A sum of squares for two coupled anharmonic coordinates

(a) A particle in two dimensions has H = −∇² + V with V = 2x⁴ + x²y² + 9y⁴ + 4y² (ħ²/2m = 1). E₀ is its lowest energy. Enclose E₀ between a sum of squares and a Gaussian.
(b) As in (a), with V = 2x⁴ + 2x²y² + 9y⁴ + 4y².

Bounds are rounded outwards (lower ones down, upper ones up). Gaps and percentages come from the rounded numbers as printed.

(a) For any real vector field W, H = ΣAᵢ†Aᵢ + U with Aᵢ = ∂ᵢ + Wᵢ and U = V + div W − |W|². So E₀ ≥ min U.

W = (3x/2, 3y/2) has div W = 3 and |W|² = 9x²/4 + 9y²/4, so
  U = 2x⁴ + x²y² + 9y⁴ − 9x²/4 + 7y²/4 + 3
    = 2(x² + y²/4 − 9/16)² + (71/8)(y² + 37/284)² + 1259/568
and E₀ ≥ 1259/568 > 2.216.

W = (4x/3, 8y/3) has div W = 4 and |W|² = 16x²/9 + 64y²/9, so
  U = 2x⁴ + x²y² + 9y⁴ − 16x²/9 − 28y²/9 + 4
    = 2(x² − 4/9)² + 9(y² − 14/81)² + x²y² + 2432/729
and E₀ ≥ 2432/729 > 3.336.

Upper bound. Let ψ² be Gaussian with variances (α, β) and mean 0, so that its kinetic energy is 1/(4α) + 1/(4β). Here ⟨V⟩ = 6α² + αβ + 27β² + 4β. With α = 3/10 and β = 3/20, E₀ ≤ (5/6 + 5/3) + (27/50 + 9/200 + 243/400 + 3/5) = 1717/400 < 4.293.

So 3.336 ≤ E₀ ≤ 4.293, a gap of 23% of the zero-point energy. Numerically (uncertified) E₀ ≈ 4.2258. On the same scale the lower bounds 2.216 and 3.336 miss it by 48% and 21%, and the upper by 1.6%.

(b) W = (3x/2, 3y/2) has div W = 3 and |W|² = 9x²/4 + 9y²/4, so
  U = 2x⁴ + 2x²y² + 9y⁴ − 9x²/4 + 7y²/4 + 3
    = 2(x² − y²/4 − 9/16)² + (71/8)(y² + 3/284)² + 3x²y² + y² + 168/71
and E₀ ≥ 168/71 > 2.36.

W = (3x/2, 3y) has div W = 9/2 and |W|² = 9x²/4 + 9y², so
  U = 2x⁴ + 2x²y² + 9y⁴ − 9x²/4 − 5y² + 9/2
    = 2(x² + y²/2 − 9/16)² + (17/2)(y² − 31/136)² + 3727/1088
and E₀ ≥ 3727/1088 > 3.42.

Upper bound. Here ⟨V⟩ = 6α² + 2αβ + 27β² + 4β. With α = 1/4 and β = 1/7, E₀ ≤ (1 + 7/4) + (3/8 + 1/14 + 27/49 + 4/7) = 1693/392 < 4.32.

So 3.42 ≤ E₀ ≤ 4.32, a gap of 21% of the zero-point energy. Numerically (uncertified) E₀ ≈ 4.266. On the same scale the lower bounds 2.36 and 3.42 miss it by 45% and 20%, and the upper by 1.3%.